Quantum Max Cut on a graph with 8 vertices and 14 edges

On 8 qubits, hᵢⱼ = (1 − SWAPᵢⱼ)/2 projects on a singlet. Bound the top eigenvalue λ of Σ hᵢⱼ over the 14 edges 1–2, 1–4, 1–8, 2–3, 2–7, 3–4, 3–6, 4–5, 5–6, 5–7, 5–8, 6–7, 6–8, 7–8.

Bounds are rounded outwards (lower ones down, upper ones up). Percentages come from the printed bounds, and the share of λ that the matching achieves is rounded down.

Any state's score bounds λ from below. A maximum cut, {1,3,5,7} | {2,4,6,8}, misses 5–7, 6–8, and scores 12/2 as a product state. Singlets on the matching 1–8, 2–7, 3–6, 4–5 leave 1/4 on the other edges, and score 4 + 10/4 = 6.5.

From above, a star of d edges has Σh ≤ (d+1)/2, so the positive parts of 2⟨h⟩ − 1 form a fractional matching. Its dual, yᵢ + yⱼ ≥ 1 with y = 1/2 on every vertex, gives λ ≤ (14 + 4)/2 = 9.

Squares of Hermitian operators are nonnegative, and expand by h² = h and {hᵢⱼ, hᵢₖ} = (hᵢⱼ + hᵢₖ − hⱼₖ)/2. Images are under the 8 symmetries generated by (1 2)(3 4)(5 6)(7 8) and (1 3)(6 8).
  (5 − 2(h₁₂ + h₁₄) − 3h₁₈)² = 25 − 11(h₁₂ + h₁₄) − 15h₁₈ − 2h₂₄ − 3(h₂₈ + h₄₈), weight 34, 4 images
  (8 − 3h₁₈ − 4(h₅₈ + h₆₈ + h₇₈))² = 64 − 21h₁₈ − 26(h₅₈ + h₆₈ + h₇₈) − 6(h₁₅ + h₁₆ + h₁₇) − 8(h₅₆ + h₅₇ + h₆₇), weight 11, 4 images
The weighted sum is ≥ 0, with constant 4×34×25 + 4×11×64 = 6216. Dropping non-edges, each coefficient of −h should reach 748:
  1–2, 1–4, 2–3, 3–4: 2×34×11 = 748
  1–8, 2–7, 3–6, 4–5: 34×15 + 11×21 = 741, short by 7 each
  5–6, 5–8, 6–7, 7–8: 2×11×8 + 2×11×26 = 748
  5–7, 6–8: 2×11×8 + 2×11×26 = 748
Since h ≤ 1, λ ≤ (6216 + 28)/748 < 8.3476.

Diagonalization certifies 7.90931 ≤ λ ≤ 7.90932. Measured from the lower end, the stars are 14% off and these squares 5.5%. At level k of a hierarchy, a semidefinite program finds the best sum of squares of degree-k polynomials in Paulis or swaps:
  Pauli level 1 (7 moments): λ ≤ 11.0001, 39% off
  swap level 1 (45 moments): λ ≤ 7.9664, 0.72% off
  Pauli level 2 (45 moments): λ ≤ 7.9272, 0.23% off
  swap level 1 plus products of two edges (119 moments, 0.3 s): λ ≤ 7.90932, <0.001% off

Uncertified ⟨h⟩ at swap level 1 (in brackets, the top eigenstate), for one edge of each symmetry class: 0.62 (0.62) on 1–2, 0.71 (0.71) on 1–8, 0.62 (0.62) on 5–6, 0.08 (0.07) on 5–7.

Total spin 4 scores 0. For each lower total spin S, the top eigenvalue, and its bound from swap level 1 with ⟨hS²⟩ = S(S+1)⟨h⟩ imposed:
  S = 3, irrep [7,1], dimension 8 − 1 = 7: 3; bound 3.040
  S = 2, irrep [6,2], dimension 28 − 8 = 20: x/2 ≈ 5.472, where x⁴ − 28x³ + 278x² − 1148x + 1624 = 0; bound 5.556
  S = 1, irrep [5,3], dimension 56 − 28 = 28: x/2 ≈ 7.057, where x³ − 30x² + 286x − 872 = 0; bound 7.171
  S = 0, irrep [4,4], dimension 70 − 56 = 14: x/2 ≈ 7.909, where x⁴ − 40x³ + 560x² − 3200x + 6208 = 0; bound 7.967
Only S = 0 has a bound reaching λ.

By the printed squares alone, the matching achieves 6.5/8.3476 ≥ 77.8% of λ.